Which orbitals give the best lower bound from a few operators: one N–O σ bond and three lone pairs of the molecule CH₅NO (SMILES CNO) with its C–N–O–H8 dihedral at 0°

The molecule CH₅NO (SMILES CNO), turned about its N–O bond so that the dihedral C–N–O–H8 is 0° (from 101°). Bond lengths in Å: N–O 1.43. We keep 8 electrons in 5 localized RHF/6-31G orbitals, and freeze the other 18. Filled in the mean field: 1 = σ(N–O), 2 = sp(O), 3 = p(O), 4 = sp(N). Empty: 5 = σ*(N–O).

Let a_p and b_p remove an up and a down electron from orbital p, and E_pq = a_p†a_q + b_p†b_q. Then H = Σ h_pq E_pq + ½ Σ (pq|rs) (E_pq E_rs − δ_qr E_ps) is defined by these rounded integrals, with h_pq = h_qp and (pq|rs) = (qp|rs) = (rs|pq). Any others are set to zero. That can drop small repulsion integrals, apart from their mean field, which we add to h. With that and the rounding, this H is only a model of the active space. Energies are in millihartree.
h11 = −4740, h22 = −4726, h33 = −4417, h44 = −3400, h55 = −3886, h12 = −304, h13 = −22, h14 = −159, h15 = 442, h23 = −17, h24 = −4, h25 = 149, h34 = −60, h35 = 5, h45 = −195
(11|11) = 729, (11|22) = 564, (11|33) = 593, (11|44) = 477, (11|55) = 685, (22|22) = 901, (22|33) = 729, (22|44) = 293, (22|55) = 540, (33|33) = 782, (33|44) = 309, (33|55) = 555, (44|44) = 760, (44|55) = 541, (55|55) = 703
(12|12) = 41, (13|13) = 37, (14|14) = 25, (15|15) = 204, (23|23) = 105, (25|25) = 46, (35|35) = 25, (45|45) = 40
(11|12) = 44, (11|13) = 2, (11|14) = 19, (11|15) = −44, (11|24) = −2, (11|25) = −54, (11|34) = 5, (11|45) = 40, (22|12) = 11, (22|14) = 6, (22|15) = −186, (22|24) = −2, (22|25) = 15, (22|34) = −5, (22|45) = 30, (33|12) = 24, (33|13) = 2, (33|14) = 3, (33|15) = −179, (33|23) = 4, (33|24) = −3, (33|25) = −8, (33|34) = −3, (33|35) = −2, (33|45) = 31, (44|12) = 11, (44|13) = 9, (44|14) = 26, (44|15) = 147, (44|23) = 6, (44|24) = −7, (44|25) = −39, (44|34) = −2, (44|45) = 9, (55|12) = 26, (55|13) = 2, (55|14) = 15, (55|15) = 8, (55|24) = −4, (55|25) = −46, (55|45) = 28
(12|14) = 3, (12|15) = −18, (12|25) = −40, (12|34) = 2, (12|45) = 4, (13|14) = 8, (13|23) = 29, (13|34) = −2, (13|35) = −28, (13|45) = 5, (14|15) = 13, (14|23) = 6, (14|24) = −2, (14|25) = −3, (14|34) = 2, (14|35) = −2, (14|45) = 29, (15|25) = −9, (15|34) = 2, (15|45) = −6, (23|24) = −3, (23|34) = −2, (23|35) = −19, (23|45) = 3, (24|45) = −2, (25|34) = −2, (25|45) = −4, (34|35) = 2, (34|45) = 2

E₀ is the lowest energy of this finite-basis H for 8 electrons with total spin 0. ⟨H⟩ is linear in the moments γ_pq = ⟨E_pq⟩ and Γ(pq|rs) = ⟨E_pq E_rs⟩ − δ_qr γ_ps, the spin-free one- and two-electron reduced density matrices (RDMs). As H is real, we can take the state to be real, with γ_pq = γ_qp and Γ(pq|rs) = Γ(rs|pq) = Γ(qp|sr). Minimizing ⟨H⟩ over all values of the moments that meet a chosen set of necessary conditions is a semidefinite program, and gives a lower bound (the variational 2-RDM method, or bootstrap).

Our operators are the excitations E_pq, the triplet excitations M_pq = √6 b_p†a_q, the singlet pairs S_pq = b_q a_p + b_p a_q, the triplet pairs T_pq = √6 a_q a_p, the hole pairs S† and T†, and c_p = √2 a_p and c†. The square roots only clear fractions. Averaging a state over all directions of its spin leaves γ and Γ unchanged, so we always do so, for trial states too. Then γ and Γ determine the averages of our operators' products. Normal ordering gives
⟨S_pq†S_rs⟩ = Γ(pr|qs) + Γ(ps|qr)
⟨T_pq†T_rs⟩ = Γ(pr|qs) − Γ(ps|qr)
For holes, add 2δ_pq w_rs + 2δ_rs w_pq − δ_ps w_rq − δ_rq w_ps to each Γ(pq|rs), where w = δ − γ.

The N-representability conditions that we impose are:
- Sum rules, two for the number of electrons and one for the total spin: Σ γ_pp = 8, Σ_r Γ(pq|rr) = 7γ_pq and Σ_r Γ(pr|rq) = −2γ_pq.
- Box bounds: 0 ≤ γ_pp ≤ 2, 0 ≤ Γ(pp|qq) ≤ 4, and any other γ is within ±1 and Γ within ±2.
- ⟨A†A⟩ ≥ 0 for each single operator A above.
- The square O†O has ⟨O†O⟩ ≥ 0 for every real combination O of the operators in a chosen basis, so that their moment matrix ⟨A†B⟩ is positive semidefinite. It has a block for each type of operator, and the constant 1 counts as type E. Complete blocks give the P (S, T), Q (S†, T†) and G (E, M) conditions. With only two holes, Q alone would already be exact.

This H is small enough to diagonalize, so we do that first. To make a trial state, we take the main kets of the exact lowest state, and optimize and round their amplitudes. This trial state, which we don't normalize, gives an upper bound. In its kets, pq creates the singlet pair a_p†b_q† + a_q†b_p†, and pp creates a_p†b_p†.
ψ = 500|11 22 33 44⟩ − 63|22 33 44 55⟩ − 15|11 22 33 55⟩ − 12|11 33 44 55⟩ − 11|12 33 44 55⟩ − 8|11 22 44 55⟩ − 7|14 22 33 55⟩ − 4|11 25 33 44⟩ + 3|15 22 33 44⟩
Its energy is U ≈ −19978.727, and its correlation energy, counted from its first ket, is 29. The orbitals hold 1.97, 2.00, 2.00, 2.00 and 0.04 electrons, each rounded separately. By the gap we mean U minus the lower bound, and by a gain or loss a rise or fall of the lower bound. We also solve with complete blocks beforehand, and use that bound and E₀ to judge our progress and decide when to stop.

We start with these operators in the basis:
Complete blocks: E, M
The bound is then −19983.38.

A complete block is the same condition in any orbitals, but a few operators are not, and nor are the box bounds. We add up to 10 operators in these orbitals, and then start again in atom-centred orbitals that span the same space. To set that budget, we made a first run in each set of orbitals, not shown here. Each could go past 10 operators while its gap was still large, but had to stop once it had 22 or more. They added 6 and 5 respectively. We took the smallest number, but at least 10. At each step we look for single operators or small groups that would rule out the current minimizer, and shortlist them, mainly by cheap estimates that use ψ. We try each candidate by solving again, and keep the one that raises the bound most per operator. Those that we show or work through are picked afterwards: the winner, and a sample that favours large gains and violations. Choices are made before rounding, and ties or very near ties are broken arbitrarily. Gains, losses and computed bounds follow from the rounded gaps, so a very small gain or loss shows as zero. Moments, matrix entries, weights and other diagnostics are each rounded from unrounded values, so they can disagree in the last digits, or show as zero when small. Numbers are computed in floating point unless they are called proved. Proved bounds are rounded outwards, and the windows between them come from the printed numbers, as do percentages. By the minimizer we mean the optimal moments, taken near their analytic centre if they aren't unique.

The dual solution is a certificate: it writes ⟨H⟩ as the bound plus nonnegative terms, such as weighted squares. A term's slack is its value in ψ, so the slacks add up to the gap and show where the bound, or ψ, falls short. In a tight certificate, an operator's square can therefore have a large weight only if the operator nearly annihilates ψ. A certificate's split into squares isn't unique, so squares that we quote in different places can come from different splits. If a square averages to −v at the minimizer, forcing it up to zero should raise the bound by about kv²/2, where k is its stiffness. A new operator often gains more than that, since it allows other squares too. One extra solve gives the stiffness of every square: 1/k = gᵀ(∇²Φ)⁻¹g, where g is the gradient of that average with respect to the independent moments, and Φ = −μ Σ log det is the interior-point solver's barrier, summed over the blocks and scalar inequalities, at the central path's point with μ = gap/200.

Step 1. The gap is 4.65. We try 22 candidates, and show 8.
Terms with most slack, taking at most one from each block: the square of E25 − 0.87 E45 − 0.83 E11 + 2.7 + … with weight 85 has 0.9; the square of M25 − 0.44 M21 + 0.34 M15 − 0.24 M11 + … with weight 73 has 0.6; the square of S44† with weight 87 has 0.31.
(a) The minimizer has Γ(44|44) = 1.982 (1.997 in ψ) and Γ(14|14) = −0.010 (0.007 in ψ; coefficient 25 in ⟨H⟩, counting every term with this moment). For A = S44† and B = S11†,
⟨A†A⟩ = 4 − 4γ44 + 2Γ(44|44) = 0
⟨A†B⟩ = 2Γ(14|14) = −0.019, ⟨B†B⟩ = 4 − 4γ11 + 2Γ(11|11) = 0.05
So O = A + 0.3B has ⟨O†O⟩ = −0.0069, against 0.018 in ψ.
Adding S11† and S44† would give the enlarged matrix the lowest eigenvalue −0.0066, whose eigenvector's square has stiffness 5200, which suggests a gain of 0.11. They gain 0.15.
(b) The minimizer has Γ(13|13) = −0.009 (0.004 in ψ; coefficient 37 in ⟨H⟩), Γ(35|35) = −0.087 (−0.03 in ψ; coefficient 25 in ⟨H⟩), Γ(11|11) = 1.956 (1.966 in ψ), γ11 = 1.965, γ33 = 1.996, γ55 = 0.05, Γ(15|15) = −0.255, Γ(33|33) = 1.992 and Γ(55|55) = 0.05. For O = S11† + 0.9 S33† + 0.2 S55†,
⟨O†O⟩ = [4 − 4γ11 + 2Γ(11|11)] + 0.81[4 − 4γ33 + 2Γ(33|33)] + 0.04[4 − 4γ55 + 2Γ(55|55)] + 3.6Γ(13|13) + 0.8Γ(15|15) + 0.72Γ(35|35) = 0.052 + 0.000 + 0.156 − 0.032 − 0.204 − 0.063 = −0.091, against 0.014 in ψ.
Adding S11†, S33† and S55† would give eigenvalue −0.052 and stiffness 1100, so we expect 1.5. They gain 2.13.
(c) The minimizer has γ55 = 0.054 (0.037 in ψ). For A = T15† and B = T25†,
⟨A†A⟩ = 6 − 3γ11 − 3γ55 + Γ(11|55) − Γ(15|51) = 0
⟨A†B⟩ = −3γ12 + Γ(12|55) − Γ(15|52) = −0.012, ⟨B†B⟩ = 6 − 3γ22 − 3γ55 + Γ(22|55) − Γ(25|52) = 0
So O = A + B has ⟨O†O⟩ = −0.024, against 0 in ψ.
Adding T15† and T25† would give eigenvalue −0.012 and stiffness 8100, so we expect 0.58. They gain 0.67.
Gains from other candidates: S11†, S44† and S55† → 2.78; S11† and S55† → 1.34; S22† and S25† → 0.13; S33† and S55† → 0.37; T14† and T24† → 0.41.
We keep S11†, S44† and S55†. To see why S11† and S55† go together, note that S11†|22 33 44 55⟩ = S55†|11 22 33 44⟩. These kets have amplitudes −63 and 500 in ψ, so they cancel in S11† + 0.13 S55†. Its square averages to 0.00006 in ψ, against 0.062 for S11† alone. The new certificate has S55† in the square of S11† + 0.26 S44† + 0.14 S55†, with weight 234, and its cross terms with S55† supply 128 of the coefficient 204 of Γ(15|15) in ⟨H⟩.

Step 2. The gap is 1.868. We try 22 candidates, and show 9.
Terms with most slack: the square of E25 − 0.52 E11 − 0.51 E21 + 1.92 + … with weight 161 has 0.38; the square of M25 − 0.3 M11 + 0.28 M35 + 0.14 M41 + … with weight 98 has 0.23.
(a) The minimizer has γ55 = 0.045 (0.037 in ψ). For A = T15† and B = T24†,
⟨A†A⟩ = 6 − 3γ11 − 3γ55 + Γ(11|55) − Γ(15|51) = 0
⟨A†B⟩ = Γ(12|54) − Γ(14|52) = −0.0029, ⟨B†B⟩ = 6 − 3γ22 − 3γ44 + Γ(22|44) − Γ(24|42) = 0
So O = A + B has ⟨O†O⟩ = −0.0058, against 0 in ψ.
Adding T15† and T24† would give eigenvalue −0.0029 and stiffness 5400, so we expect 0.023. They gain 0.028.
(b) The minimizer has Γ(12|12) = −0.001 (0.006 in ψ; coefficient 41 in ⟨H⟩) and Γ(25|25) = −0.070 (−0.047 in ψ; coefficient 46 in ⟨H⟩). For A = S22†, B = S11† and C = S55†,
⟨A†A⟩ = 4 − 4γ22 + 2Γ(22|22) = 0
⟨A†B⟩ = 2Γ(12|12) = −0.002, ⟨B†B⟩ = 4 − 4γ11 + 2Γ(11|11) = 0.064
⟨A†C⟩ = 2Γ(25|25) = −0.14, ⟨B†C⟩ = 2Γ(15|15) = −0.50, ⟨C†C⟩ = 4 − 4γ55 + 2Γ(55|55) = 3.91
So O = A + 0.9B + 0.15C has ⟨O†O⟩ = −0.041, against 0.0006 in ψ.
Adding S22† would give eigenvalue −0.023 and stiffness 1900, so we expect 0.50. It gains 0.819.
(c) The minimizer has Γ(13|13) = −0.007 (0.004 in ψ; coefficient 37 in ⟨H⟩), Γ(35|35) = −0.064 (−0.031 in ψ; coefficient 25 in ⟨H⟩), γ11 = 1.966, γ33 = 1.998, γ55 = 0.04, Γ(11|11) = 1.963, Γ(15|15) = −0.251, Γ(33|33) = 1.996 and Γ(55|55) = 0.04. For O = S11† + S33† + 0.2 S55†,
⟨O†O⟩ = [4 − 4γ11 + 2Γ(11|11)] + [4 − 4γ33 + 2Γ(33|33)] + 0.04[4 − 4γ55 + 2Γ(55|55)] + 4Γ(13|13) + 0.8Γ(15|15) + 0.8Γ(35|35) = 0.062 + 0.000 + 0.157 − 0.028 − 0.201 − 0.051 = −0.061, against 0.013 in ψ.
Adding S33† would give eigenvalue −0.032 and stiffness 1300, so we expect 0.67. It gains 0.577.
Gains from other candidates: S15† → 0.077; S23† → 0.002; S25† → 0.027; S45† → 0.038; T13† and T23† → 0.080; T15† and T25† → 0.246.
We keep S22†, which puts a singlet pair into sp(O). Since S22† puts an electron into the nearly full sp(O), it nearly annihilates ψ, and its square averages to only 0.0023 there. The new certificate has S22† in the square of S22† + 0.71 S11† + 0.26 S44† + 0.12 S55†, with weight 67, and its cross terms with S22† supply 33 of the coefficient 46 of Γ(25|25) in ⟨H⟩.

Step 3. The gap is 1.049. We try 22 candidates, and show 8.
Slack in each block or other part of the certificate, leaving out any that rounds to zero: E 0.60, M 0.44, S† 0.01.
Terms with most slack: the square of E35 − 0.58 E31 − 0.52 E23 + 0.95 + … with weight 91 has 0.29; the square of M35 − 0.38 M23 − 0.34 M31 − 0.32 M41 + … with weight 32 has 0.17.
(a) The minimizer has Γ(13|13) = −0.007 (0.004 in ψ; coefficient 37 in ⟨H⟩), Γ(35|35) = −0.063 (−0.031 in ψ; coefficient 25 in ⟨H⟩), γ11 = 1.967, γ33 = 1.998, γ55 = 0.04, Γ(11|11) = 1.965, Γ(15|15) = −0.249, Γ(33|33) = 1.996 and Γ(55|55) = 0.04. For O = S33† + 0.9 S11† + 0.15 S55†,
⟨O†O⟩ = [4 − 4γ33 + 2Γ(33|33)] + 0.81[4 − 4γ11 + 2Γ(11|11)] + 0.0225[4 − 4γ55 + 2Γ(55|55)] + 3.6Γ(13|13) + 0.6Γ(35|35) + 0.54Γ(15|15) = 0.000 + 0.050 + 0.088 − 0.025 − 0.038 − 0.134 = −0.059, against 0.0017 in ψ.
Adding S33† would give eigenvalue −0.033 and stiffness 1600, so we expect 0.87. It gains 0.662.
(b) The minimizer has γ55 = 0.042 (0.037 in ψ). For A = T15† and B = T25†,
⟨A†A⟩ = 6 − 3γ11 − 3γ55 + Γ(11|55) − Γ(15|51) = 0
⟨A†B⟩ = −3γ12 + Γ(12|55) − Γ(15|52) = −0.0030, ⟨B†B⟩ = 6 − 3γ22 − 3γ55 + Γ(22|55) − Γ(25|52) = 0
So O = A + B has ⟨O†O⟩ = −0.0060, against 0 in ψ.
Adding T15† and T25† would give eigenvalue −0.0030 and stiffness 24000, so we expect 0.11. They gain 0.139.
Gains from other candidates: S12† → 0.078; S15† → 0.107; S24† → 0.079; S34† → 0.019; T15† and T45† → 0.038; T24† and T45† → 0.027.
We keep S33†, which puts a singlet pair into p(O). Since S33† puts an electron into the nearly full p(O), it nearly annihilates ψ, and its square averages to only 0.0010 there. The new certificate has S33† in the square of S33† + 0.46 S22† + 0.44 S11† + 0.09 S55† + …, with weight 47, and its cross terms with S33† supply 17 of the coefficient 25 of Γ(35|35) in ⟨H⟩.

Step 4. The gap is 0.387. We try 22 candidates, and show 8.
Slack by part: E 0.233, M 0.150, S† 0.004.
Terms with most slack: the square of E15 + 0.49 E44 + 0.4 E11 − 2.03 + … with weight 269 has 0.08; the square of M45 + 0.87 M35 − 0.79 M41 + 0.78 M21 + … with weight 24 has 0.06.
(a) The minimizer has γ55 = 0.0392 (0.0374 in ψ) and γ12 = 0.0072 (0.0066 in ψ; coefficient −608 in ⟨H⟩). For A = T15† and B = T25†,
⟨A†A⟩ = 6 − 3γ11 − 3γ55 + Γ(11|55) − Γ(15|51) = 0
⟨A†B⟩ = −3γ12 + Γ(12|55) − Γ(15|52) = −0.0027, ⟨B†B⟩ = 6 − 3γ22 − 3γ55 + Γ(22|55) − Γ(25|52) = 0
So O = A + B has ⟨O†O⟩ = −0.0054, against 0 in ψ.
Adding T15† and T25† would give eigenvalue −0.0027 and stiffness 43000, so we expect 0.16. They gain 0.188.
(b) The minimizer has Γ(12|52) = 0.0021 (0.0003 in ψ; coefficient −80 in ⟨H⟩) and γ55 = 0.0392 (0.0374 in ψ). For A = S15† and B = S22†,
⟨A†A⟩ = 2 − γ11 − γ55 + Γ(11|55) + Γ(15|51) = 0.0002
⟨A†B⟩ = 2Γ(12|52) = 0.0042, ⟨B†B⟩ = 4 − 4γ22 + 2Γ(22|22) = 0.002
So O = A − 0.8B has ⟨O†O⟩ = −0.0052, against 0.00068 in ψ.
Adding S15† would give eigenvalue −0.0041 and stiffness 5500, so we expect 0.046. It gains 0.074.
(c) The minimizer has Γ(13|23) = −0.0014 (−0.0007 in ψ; coefficient 58 in ⟨H⟩). For A = S33† and B = S12†,
⟨A†A⟩ = 4 − 4γ33 + 2Γ(33|33) = 0.0015
⟨A†B⟩ = 2Γ(13|23) = −0.0027, ⟨B†B⟩ = 2 − γ11 − γ22 + Γ(11|22) + Γ(12|21) = 0.0022
So O = A + 0.9B has ⟨O†O⟩ = −0.0016, against 0.00006 in ψ.
Adding S12† would give eigenvalue −0.0016 and stiffness 67000, so we expect 0.086. It gains 0.123.
Gains from other candidates: S24† → 0.066; S35† → 0.001; T14† and T45† → 0.090; T23† and T35† → 0.044; T25† and T45† → 0.051.
We keep S12†, which puts a singlet pair into σ(N–O) and sp(O).

With 6 operators added, the bound is −19978.991 and the gap is 0.264. We stop here, because little is left to gain in this way.

The sum-of-squares certificate for the conditions that we chose, rounded to rational numbers and verified in exact arithmetic, proves E₀ ≥ −19978.991. These are some of its main squares:
weight | operator | slack
420 | E15 + 0.32 E44 + 0.18 E11 − 1.2 + … | 0.044
71 | M15 − 0.44 M24 − 0.25 M41 − 0.2 M44 + … | 0.010
71 | S22† + 0.61 S33† + 0.49 S11† + 0.1 S55† | <0.0001

With the trial state, we have proved −19978.991 ≤ E₀ ≤ −19978.726, a window of 0.265, or 0.91% of ψ's correlation energy. Our earlier diagonalization gave E₀ ≈ −19978.780, so the lower bound is off by 0.211 and the upper by 0.054.

Now take atom-centred orbitals. In terms of the first set of orbitals χ, they are:
1 = sp(N→O) ≈ 0.65χ1 + 0.76χ5
2 = sp(O→N) ≈ 0.76χ1 − 0.65χ5
3 = sp(O) ≈ χ2
4 = p(O) ≈ χ3
5 = sp(N) ≈ χ4
The integrals are rounded afresh, so E₀ may change a little:
h11 = −3813, h22 = −4813, h33 = −4727, h44 = −4417, h55 = −3400, h12 = −358, h13 = −91, h14 = −9, h15 = −251, h23 = −327, h24 = −19, h25 = 10, h34 = −17, h45 = −59
(11|11) = 870, (11|22) = 492, (11|33) = 367, (11|44) = 394, (11|55) = 659, (22|22) = 945, (22|33) = 738, (22|44) = 754, (22|55) = 359, (33|33) = 900, (33|44) = 729, (33|55) = 293, (44|44) = 782, (44|55) = 309, (55|55) = 760
(12|12) = 12, (13|13) = 5, (14|14) = 3, (15|15) = 62, (23|23) = 82, (24|24) = 59, (25|25) = 3, (34|34) = 105
(11|12) = 8, (11|13) = −36, (11|15) = 40, (11|23) = 50, (11|25) = 5, (11|35) = −4, (11|45) = 5, (22|13) = 5, (22|15) = 34, (22|23) = 69, (22|24) = 3, (22|25) = −25, (22|35) = −3, (33|12) = −17, (33|13) = 21, (33|15) = 27, (33|25) = −16, (33|35) = −2, (33|45) = −5, (44|12) = −8, (44|13) = 11, (44|15) = 26, (44|23) = 24, (44|24) = 3, (44|25) = −19, (44|34) = 5, (44|35) = −3, (44|45) = −3, (55|12) = −9, (55|13) = −24, (55|14) = 6, (55|15) = 23, (55|23) = 34, (55|24) = 7, (55|25) = 15, (55|34) = 6, (55|35) = −7, (55|45) = −2
(12|15) = 7, (12|23) = 8, (12|45) = 2, (13|23) = −9, (14|15) = 4, (14|24) = 2, (14|34) = 6, (15|23) = 7, (15|24) = 8, (15|25) = −3, (15|34) = 6, (15|35) = −3, (15|45) = 2, (23|35) = −2, (23|45) = 3, (24|25) = 2, (24|34) = 34, (24|45) = −2, (25|34) = 3, (34|35) = −3, (34|45) = −2

As before, we first diagonalize H, solve with complete blocks, and make a trial state:
ψ = 100|12 33 44 55⟩ + 92|22 33 44 55⟩ + 65|11 33 44 55⟩ − 5|11 22 33 44⟩ − 4|11 22 44 55⟩ − 3|11 22 33 55⟩ − 3|11 23 44 55⟩ − 3|13 22 44 55⟩ − 3|15 22 33 44⟩
Its energy is U ≈ −19984.605, and its correlation energy, counted from the determinant of its most occupied natural orbitals, is 29. The orbitals hold 0.87, 1.13, 2.00, 2.00 and 2.00 electrons.

With the same starting basis, the bound is −19989.55.

Step 1. The gap is 4.94. We try 22 candidates, and show 6.
Terms with most slack: the square of E51 + 0.34 E32 + 0.29 E11 − 1.2 + … with weight 194 has 1.2; the square of M32 − 0.59 M31 + 0.39 M12 + 0.38 M22 + … with weight 64 has 0.7.
add | lowest eigenvector of the enlarged matrix | eigenvalue −v | eigenvector's square in ψ | k | kv²/2 | gain
S11†, S55† | S55† + 0.2 S11† | −0.026 | 0.011 | 3800 | 1.3 | 2.11
S12†, S22†, S55† | 0.8 S55† + 0.6 S22† + 0.3 S12† | −0.047 | 0.0045 | 900 | 1.0 | 1.99
S12†, S55† | S55† − 0.1 S12† | −0.015 | 0.0042 | 10000 | 1.1 | 1.26
S22†, S33†, S55† | 0.8 S55† + 0.6 S33† + 0.3 S22† | −0.049 | 0.017 | 1100 | 1.3 | 3.11
T12†, T13† | 0.7 T12† + 0.7 T13† | −0.0093 | 0 | 11000 | 0.48 | 0.55
T12†, T23† | 0.7 T12† − 0.7 T23† | −0.0089 | 0 | 11000 | 0.44 | 0.47
We keep S11† and S55†. Note that S55†|11 22 33 44⟩ = S11†|22 33 44 55⟩. These kets have amplitudes −5 and 92 in ψ, so they cancel in S55† + 0.054 S11†. Its square averages to less than 0.000001 in ψ, against 0.0030 for S55† alone. The new certificate has S11† in the square of S55† + 0.07 S11†, with weight 215, and its cross terms with S11† supply 60 of the coefficient 62 of Γ(15|15) in ⟨H⟩.

Step 2. The gap is 2.830. We try 22 candidates.
Terms with most slack: the square of M32 − 0.6 M31 + 0.31 M22 + 0.31 M12 + … with weight 83 has 0.7; the square of E32 + 0.81 E22 + 0.36 E12 − 1.48 + … with weight 167 has 0.6.
As a check, we then solve for each operator not yet in block S†, with these gains: S12† → 0.361; S13† → 0.003; S14† → 0.014; S15† → 0.060; S22† → 0.006; S23† → 0.009; S24† → 0.013; S25† → 0.013; S33† → 0.902; S34† → 0.000; S35† → 0.006; S44† → 0.325; S45† → 0.001.
The best of these is also the best of our candidates. We keep S33†, which puts a singlet pair into sp(O). Note that S33†|11 22 44 55⟩ = S11†|22 33 44 55⟩. These kets have amplitudes −4 and 92 in ψ, so they cancel in S33† + 0.043 S11†. Its square averages to less than 0.000001 in ψ, against 0.0020 for S33† alone. The new certificate has S33† in the square of S33† + 0.12 S55† + 0.06 S11†, with weight 202.

Step 3. The gap is 1.928. We try 22 candidates, and show 9.
Slack by part: single operators 0.02, E 1.02, M 0.82, S† 0.07.
(a) The minimizer has Γ(23|23) = −0.032 (−0.016 in ψ; coefficient 82 in ⟨H⟩). For A = S33†, B = S22† and C = S11†,
⟨A†A⟩ = 4 − 4γ33 + 2Γ(33|33) = 0.003
⟨A†B⟩ = 2Γ(23|23) = −0.063, ⟨B†B⟩ = 4 − 4γ22 + 2Γ(22|22) = 0.503
⟨A†C⟩ = 2Γ(13|13) = −0.057, ⟨B†C⟩ = 2Γ(12|12) = 0.718, ⟨C†C⟩ = 4 − 4γ11 + 2Γ(11|11) = 1.02
So O = A + 0.8B − 0.5C has ⟨O†O⟩ = −0.038, against 0.0005 in ψ.
Adding S22† would give eigenvalue −0.020 and stiffness 5200, so we expect 1.0. It gains 0.672.
(b) The minimizer has Γ(15|44) = −0.002 (−0.032 in ψ; coefficient 52 in ⟨H⟩) and Γ(14|45) = −0.001 (0.016 in ψ; coefficient 0 in ⟨H⟩). For A = T14† and B = T45†,
⟨A†A⟩ = 6 − 3γ11 − 3γ44 + Γ(11|44) − Γ(14|41) = 0
⟨A†B⟩ = 3γ15 + Γ(14|45) − Γ(15|44) = −0.0039, ⟨B†B⟩ = 6 − 3γ44 − 3γ55 + Γ(44|55) − Γ(45|54) = 0
So O = A + B has ⟨O†O⟩ = −0.0078, against 0 in ψ.
Adding T14† and T45† would give eigenvalue −0.0039 and stiffness 15000, so we expect 0.11. They gain 0.103.
(c) The minimizer has Γ(14|14) = −0.042 (−0.017 in ψ; coefficient 3 in ⟨H⟩) and Γ(34|34) = −0.0016 (0.0007 in ψ; coefficient 105 in ⟨H⟩). For A = S44†, B = S33† and C = S11†,
⟨A†A⟩ = 4 − 4γ44 + 2Γ(44|44) = 0
⟨A†B⟩ = 2Γ(34|34) = −0.003, ⟨B†B⟩ = 4 − 4γ33 + 2Γ(33|33) = 0.003
⟨A†C⟩ = 2Γ(14|14) = −0.08, ⟨B†C⟩ = 2Γ(13|13) = −0.06, ⟨C†C⟩ = 4 − 4γ11 + 2Γ(11|11) = 1.02
So O = A + 0.6B + 0.1C has ⟨O†O⟩ = −0.016, against 0.0018 in ψ.
Adding S44† would give eigenvalue −0.013 and stiffness 4600, so we expect 0.39. It gains 0.563.
Gains from other candidates: S12† → 0.158; S12†, S22† and S44† → 1.645; S12† and S44† → 0.650; T12†, T13† and T23† → 0.509; T12†, T23† and T25† → 0.329; T15† and T35† → 0.126.
We keep S22†, which puts a singlet pair into sp(O→N). Note that S33†|11 22 44 55⟩ = S22†|11 33 44 55⟩. These kets have amplitudes −4 and 65 in ψ, so they cancel in S33† + 0.062 S22†. Its square averages to less than 0.000001 in ψ, against 0.0020 for S33† alone. The new certificate has S22† in the square of S33† + 0.12 S22† − 0.1 S55† − 0.03 S11†, with weight 208.

Step 4. The gap is 1.256. We try 22 candidates, and show 10.
Terms with most slack: the square of M42 − 0.68 M41 + 0.16 M55 − 0.1 M24 + … with weight 46 has 0.30; the square of E11 + 0.92 E42 + 0.79 E34 − 2.54 + … with weight 63 has 0.23.
(a) The minimizer has Γ(24|24) = −0.037 (−0.012 in ψ; coefficient 59 in ⟨H⟩). For A = S44†, B = S22† and C = S11†,
⟨A†A⟩ = 4 − 4γ44 + 2Γ(44|44) = 0.001
⟨A†B⟩ = 2Γ(24|24) = −0.074, ⟨B†B⟩ = 4 − 4γ22 + 2Γ(22|22) = 0.509
⟨A†C⟩ = 2Γ(14|14) = −0.086, ⟨B†C⟩ = 2Γ(12|12) = 0.724, ⟨C†C⟩ = 4 − 4γ11 + 2Γ(11|11) = 1.03
So O = A + 0.6B − 0.36C has ⟨O†O⟩ = −0.022, against 0.0010 in ψ.
Adding S44† would give eigenvalue −0.018 and stiffness 4200, so we expect 0.68. It gains 0.834.
(b) The minimizer has γ13 = 0.006 (0.002 in ψ; coefficient −182 in ⟨H⟩). For A = T12† and B = T23†,
⟨A†A⟩ = 6 − 3γ11 − 3γ22 + Γ(11|22) − Γ(12|21) = 0
⟨A†B⟩ = 3γ13 + Γ(12|23) − Γ(13|22) = 0.0038, ⟨B†B⟩ = 6 − 3γ22 − 3γ33 + Γ(22|33) − Γ(23|32) = 0
So O = A − B has ⟨O†O⟩ = −0.0076, against 0 in ψ.
Adding T12† and T23† would give eigenvalue −0.0038 and stiffness 29000, so we expect 0.21. They gain 0.188.
Gains from other candidates: S12† → 0.252; S12† and S44† → 0.973; S13† → 0.127; S24† → 0.006; S35† → 0.036; T12† and T13† → 0.202; T12† and T25† → 0.109; T14†, T34† and T45† → 0.124.
We keep S44†, which puts a singlet pair into p(O). Note that S44†|11 22 33 55⟩ = S22†|11 33 44 55⟩. These kets have amplitudes −3 and 65 in ψ, so they cancel in S44† + 0.046 S22†. Its square averages to less than 0.000001 in ψ, against 0.0011 for S44† alone. The new certificate has S44† in the square of S44† + 0.38 S33† + 0.2 S55† + 0.1 S22† + …, with weight 129, and its cross terms with S44† supply 50 of the coefficient 59 of Γ(24|24) in ⟨H⟩.

With 5 operators added, the bound is −19985.027 and the gap is 0.422. We stop here, because little is left to gain in this way.

The sum-of-squares certificate for the conditions that we chose, rounded to rational numbers and verified in exact arithmetic, proves E₀ ≥ −19985.028. These are some of its main squares:
weight | operator | slack
124 | E22 + 0.58 E32 − 0.43 E21 − 2.26 + … | 0.043
116 | E11 + 0.52 E21 + 0.41 E55 − 2.57 + … | 0.042
102 | M22 + 0.74 M12 − 0.72 M21 + 0.63 M55 + … | 0.028

With the trial state, we have proved −19985.028 ≤ E₀ ≤ −19984.604, a window of 0.424, or 1.5% of ψ's correlation energy. Our earlier diagonalization gave E₀ ≈ −19984.772, so the lower bound is off by 0.256 and the upper by 0.168.

Each set of orbitals has its own trial state, and complete blocks would leave them gaps of 0.054 and 0.167. So to compare them, we give how far each gap is above that:
operators added, at most | localized orbitals | atom-centred orbitals
0 | 4.60 | 4.77
1 | 4.60 | 4.77
2 | 4.60 | 2.663
4 | 0.995 | 1.089
5 | 0.333 | 0.255
6 | 0.210 | 0.255
The search in atom-centred orbitals stopped at 5 operators, so its column can't improve beyond that.